Heat-bath dynamics of the paths of a 3-state Markov chain

A doubly infinite sequence of the letters a, b, c is a stationary Markov chain, whose transition matrix is [[2,2,1], [4,1,0], [3,2,0]]/5. At rate 1 each site is redrawn given all the others. Bound the generator's gap Δ in equilibrium.

All bounds are rounded outwards (lower ones down, upper ones up). The percentage width comes from the printed bounds, as does the percentage after “at least”, which is rounded down.

Minus the generator is H = Σhᵢ, with projectors hᵢ = 1 − (conditional average over site i). In each context, with a dot for that site, the odds of a:b:c are
4:8:3 in a·a
2:1:1 in a·b
2:1:0 in b·a
8:1:0 in b·b
3:4:0 in c·a
3:1:0 in c·b
Elsewhere its value is forced.
The moves connect all fillings of 2 or more sites, so only constants are invariant.

Path coupling gives Δ ≥ κ if a one-site difference between two copies always heals faster, by κ, than it spreads. The same update rule extends to forbidden configurations, so the copies may pass through those. The difference heals at rate 1, and spreads at the total variation by which it shifts a neighbour's law. When the site beyond is a, b, c, that is:
difference | left | right | worst total
a/b | 17/60, 2/9, 9/28 | 2/5, 7/18, 0 | 101/140
a/c | 11/15, 1/3, 4/7 | 1/5, 1/4, 0 | 59/60
b/c | 1/2, 1/9, 1/4 | 5/21, 5/36, 0 | 31/42
So κ = 1 − 59/60 = 1/60.

H² is H plus anticommutators, and only nearby ones can be negative. They obey {hᵢ,hⱼ} ≥ −c(hᵢ + hⱼ), with c the largest canonical correlation below 1 between the two sites, given the rest. The leading cases, one for each nonzero value:
context | joint weights | c²
a··a | [[4,8,3], [8,4,0], [3,4,0]] | 6300x² − 1293x + 25 = 0, x = 0.1836
a··b | [[4,2,2], [8,1,0], [3,1,0]] | 8640x² − 1924x + 25 = 0, x = 0.2088
b··a | [[4,8,3], [2,1,0], [0,0,0]] | 1/9
b··b | [[16,8,8], [8,1,0], [0,0,0]] | 37/324
c··a | [[12,24,9], [16,8,0], [0,0,0]] | 5/28
c··b | [[6,3,3], [8,1,0], [0,0,0]] | 3/16
So c ≤ 0.457: H² ≥ (1 − 2c)H gives Δ ≥ 0.086.

The transfer matrix on a, b, c is [[2,2,1], [4,1,0], [3,2,0]]/5. From (5x + 1)²(x − 1) = 0 its top eigenvalue is 1, with left vector (5, 3, 1) and right (1, 1, 1). So P(aa) = 2/9, P(ab) = 2/9, P(ac) = 1/9, P(ba) = 4/15, P(bb) = 1/15, P(ca) = 1/15, P(cb) = 2/45.

Upper bounds. A test function Σₓe^(ikx)uₓ gives Δ ≤ f/S, its Dirichlet form over its variance, per site. Below, [w] is 1 where the string w occurs and 0 elsewhere. For u = [a] at k = π, f sums probability × rate × |change|² over one direction of each move that contributes: (c→a)a 1/15 × 4/15 × 1; (c→a)b 2/45 × 1/2 × 1; a(b→a)a 8/45 × 4/15 × 1; a(b→a)b 2/45 × 1/2 × 1; b(b→a)a 4/75 × 2/3 × 1; b(b→a)b 1/75 × 8/9 × 1; c(b→a)a 8/225 × 3/7 × 1; c(b→a)b 2/225 × 3/4 × 1. S is the Fourier sum of the covariances at all distances. The best few distinct bounds from each length of string, with k the best multiple of π/2 or π/3 for each u:
u | mean | covariance at distance 0, 1, … | k | S | f | Δ ≤
[a] | 5/9 | 20/81, −7/81, 2/81 | π | 35/72 | 1691/9450 | 0.369
[b] | 1/3 | 2/9, −2/45, 2/225 | π | 1/3 | 877/4725 | 0.557
[a] − [b] | 2/9 | 68/81, −101/405, 134/2025 | π | 109/72 | 6071/9450 | 0.425
[a] − [c] | 4/9 | 38/81, −62/405, 86/2025 | π | 8/9 | 1633/4725 | 0.389
[ab] | 2/9 | 14/81, −4/81, 44/2025 | π | 1/3 | 151/675 | 151/225
[ba] | 4/15 | 44/225, −16/225, 16/1125 | π | 28/75 | 1192/4725 | 298/441
[aba] | 8/45 | 296/2025, −64/2025, 256/10125 | π | 64/225 | 0.1776 | 0.625
[bab] | 8/75 | 536/5625, −64/5625, 128/5625 | π | 328/1875 | 0.153 | 0.875
Optimizing u on 2, 3, 4, 5, 6 sites (4, 10, 24, 58, 140 parameters, 0.1 s) gives Δ ≤ 0.3625, 0.35735, 0.357260, 0.357258, 0.357258 at k = π.

Lower bounds. Let εₘ be the least nonzero level of m consecutive terms with the worst fixed boundary. Terms more than 1 apart commute, so their products are ≥ 0, and ‖h‖ ≤ 1. Squaring the block and adding its translates, as Knabe did, then gives Δ ≥ (mεₘ − 1)/(m − 1). Gosset and Mozgunov's weights j(m + 1 − j) on the terms give (28/27)(ε₆ − 3/28) at m = 6. A semidefinite program also finds a γ for which H² − γH splits into positive m-term pieces and positive distant products, so Δ ≥ γ.
m | largest matrix | εₘ ≥ | that boundary | Knabe | Gosset–Mozgunov | unknowns in the program | γ | seconds
2 | 7 | 0.5430 | a…b | 0.086 | 0.086 | 10 | 0.293 | 0.05
3 | 17 | 0.4514 | c…b | 0.1771 | 0.210 | 87 | 0.3532 | 0.07
4 | 41 | 0.4159 | c…b | 0.2212 | 0.257 | 577 | 0.35705 | 0.2
5 | 99 | 0.3975 | c…b | 0.246 | 0.278 | 3532 | 0.357246 | 9
6 | 239 | 0.3867 | c…b | 0.264 | 0.289 | – | not run | 0.1

So 0.357246 ≤ Δ ≤ 0.357258, a width of 0.0034% of the upper bound. The level ε₆ exceeds Δ by at least 8.2%.